Completing the square for a quadratic-plus-quartic potential in four dimensions

(a) A particle in four dimensions has H = −∇² + V with V = r⁴/4 − r²/2 (ħ²/2m = 1). E₀ is its lowest energy with angular momentum ℓ = 1. Bound E₀ from below by factorizing H, and from above by a trial state.
(b) As in (a), with ℓ = 2.
(c) As in (a), with ℓ = 3.

Bounds are rounded outwards (lower ones down, upper ones up). Gaps, and the percentages by which bounds miss, come from the rounded numbers as printed.

(a) Writing ψ = rYf(r), with Y a spherical harmonic, makes f a radial function in 6 dimensions, with ∇²f = f″ + 5f′/r and weight r⁵.

For real W(r), integrating ‖f′ + Wf‖² by parts gives H = A†A + U, with A = d/dr + W and U = V + div W − W², where div W = W′ + 5W/r (it is enough to treat f that vanish near r = 0). As A†A ≥ 0, E₀ ≥ inf U, and a number lies under U if the difference can be written with no negative term.

With W = ar, U = r⁴/4 − (a² + 1/2)r² + 6a, and inf U is largest near a = 0.999. For W = r,
  div W = 6 and W² = r²
  U = r⁴/4 − 3r²/2 + 6
  U − 15/4 = r⁴/4 − 3r²/2 + 9/4 = (1/4)(r² − 3)² ≥ 0
so E₀ ≥ 15/4 = 3.75.

Upper bound. The mean energy of any trial state is at least E₀. The state f = e^(−ar²/2) has ⟨rⁿ⁺²⟩/⟨rⁿ⟩ = (n + 6)/(2a), and kinetic energy 3a. So ⟨H⟩ = 3a + 3/a² − 3/(2a), which has a minimum near a = 1.13, and a = 6/5 gives E₀ ≤ 18/5 + 25/12 − 5/4 = 133/30 < 4.4334.

A more flexible state does better. Take f = (1 + r²/2)φ with φ = e^(−3r²/4), so that f′/φ = −3r³/4 − r/2. Averaging over the normalized φ², ⟨rⁿ⁺²⟩/⟨rⁿ⟩ = (n + 6)/3, so ⟨r²⟩ = 2, ⟨r⁴⟩ = 16/3, ⟨r⁶⟩ = 160/9 and ⟨r⁸⟩ = 640/9. Then
  norm = ⟨r⁴/4 + r² + 1⟩ = 4/3 + 2 + 1 = 13/3
  kinetic = ⟨9r⁶/16 + 3r⁴/4 + r²/4⟩ = 10 + 4 + 1/2 = 29/2
  potential = ⟨r⁸/16 + r⁶/8 − r⁴/4 − r²/2⟩ = 40/9 + 20/9 − 4/3 − 1 = 13/3
and E₀ ≤ (29/2 + 13/3)/(13/3) = 113/26 < 4.3462.

So 3.7500 ≤ E₀ ≤ 4.3462, a gap of 13% of the height above the bottom of the well (4.59). Numerically (uncertified) E₀ ≈ 4.33807. On the same scale the lower bound misses it by 13%, and the upper bounds 4.4334 and 4.3462 by 2.1% and 0.18%. In the numerical state, ⟨A†A⟩ makes up 14% of E₀ − 15/4 and ⟨U − 15/4⟩ the other 86%.

(b) Writing ψ = r²Yf(r), with Y a spherical harmonic, makes f a radial function in 8 dimensions, with ∇²f = f″ + 7f′/r and weight r⁷.

For real W(r), integrating ‖f′ + Wf‖² by parts gives H = A†A + U, with A = d/dr + W and U = V + div W − W², where div W = W′ + 7W/r (it is enough to treat f that vanish near r = 0).

With W = ar, U = r⁴/4 − (a² + 1/2)r² + 8a, and inf U is largest near a = 1.13. For W = 6r/5,
  div W = 48/5 and W² = 36r²/25
  U = r⁴/4 − 97r²/50 + 48/5
  U − 35/6 = r⁴/4 − 97r²/50 + 113/30 = (1/4)(r² − 97/25)² + 23/7500 ≥ 0
so E₀ ≥ 35/6 > 5.83.

Upper bound. The state f = e^(−ar²/2) has ⟨rⁿ⁺²⟩/⟨rⁿ⟩ = (n + 8)/(2a), and kinetic energy 4a. So ⟨H⟩ = 4a + 5/a² − 2/a, which has a minimum near a = 1.23, and a = 5/4 gives E₀ ≤ 5 + 16/5 − 8/5 = 33/5 = 6.6.

A more flexible state does better. Take f = (1 + r²)φ with φ = e^(−5r²/6), so that f′/φ = r/3 − 5r³/3. Averaging over the normalized φ², ⟨rⁿ⁺²⟩/⟨rⁿ⟩ = 3(n + 8)/10, so ⟨r²⟩ = 12/5, ⟨r⁴⟩ = 36/5, ⟨r⁶⟩ = 648/25 and ⟨r⁸⟩ = 13608/125. Then
  norm = ⟨r⁴ + 2r² + 1⟩ = 36/5 + 24/5 + 1 = 13
  kinetic = ⟨25r⁶/9 − 10r⁴/9 + r²/9⟩ = 72 − 8 + 4/15 = 964/15
  potential = ⟨r⁸/4 − 3r⁴/4 − r²/2⟩ = 3402/125 − 27/5 − 6/5 = 2577/125
and E₀ ≤ (964/15 + 2577/125)/13 = 31831/4875 < 6.53.

So 5.83 ≤ E₀ ≤ 6.53, a gap of 10% of the height above the bottom of the well (6.77). Numerically (uncertified) E₀ ≈ 6.519. On the same scale the lower bound misses it by 10%, and the upper bounds 6.60 and 6.53 by 1.2% and 0.16%. In the numerical state, ⟨A†A⟩ makes up 9% of E₀ − 35/6 and ⟨U − 35/6⟩ the other 91%.

(c) Writing ψ = r³Yf(r), with Y a spherical harmonic, makes f a radial function in 10 dimensions, with ∇²f = f″ + 9f′/r and weight r⁹.

For real W(r), integrating ‖f′ + Wf‖² by parts gives H = A†A + U, with A = d/dr + W and U = V + div W − W², where div W = W′ + 9W/r (it is enough to treat f that vanish near r = 0).

With W = ar, U = r⁴/4 − (a² + 1/2)r² + 10a, and inf U is largest near a = 1.24. For W = 4r/3,
  div W = 40/3 and W² = 16r²/9
  U = r⁴/4 − 41r²/18 + 40/3
  U − 65/8 = r⁴/4 − 41r²/18 + 125/24 = (1/4)(r² − 41/9)² + 13/648 ≥ 0
so E₀ ≥ 65/8 = 8.125.

Upper bound. Take f = φ = r^(4/3) e^(−5r²/6), so that f′/φ = 4/(3r) − 5r/3. Averaging over the normalized φ², ⟨rⁿ⁺²⟩/⟨rⁿ⟩ = (3n + 38)/10, so ⟨1/r²⟩ = 5/16, ⟨r²⟩ = 19/5 and ⟨r⁴⟩ = 418/25. Then
  kinetic = ⟨25r²/9 − 40/9 + 16/(9r²)⟩ = 95/9 − 40/9 + 5/9 = 20/3
  potential = ⟨r⁴/4 − r²/2⟩ = 209/50 − 19/10 = 57/25
and E₀ ≤ 20/3 + 57/25 = 671/75 < 8.947.

So 8.125 ≤ E₀ ≤ 8.947, a gap of 9.0% of the height above the bottom of the well (9.18). Numerically (uncertified) E₀ ≈ 8.9254. On the same scale the lower bound misses it by 8.7%, and the upper by 0.24%. In the numerical state, ⟨A†A⟩ makes up 9% of E₀ − 65/8 and ⟨U − 65/8⟩ the other 91%.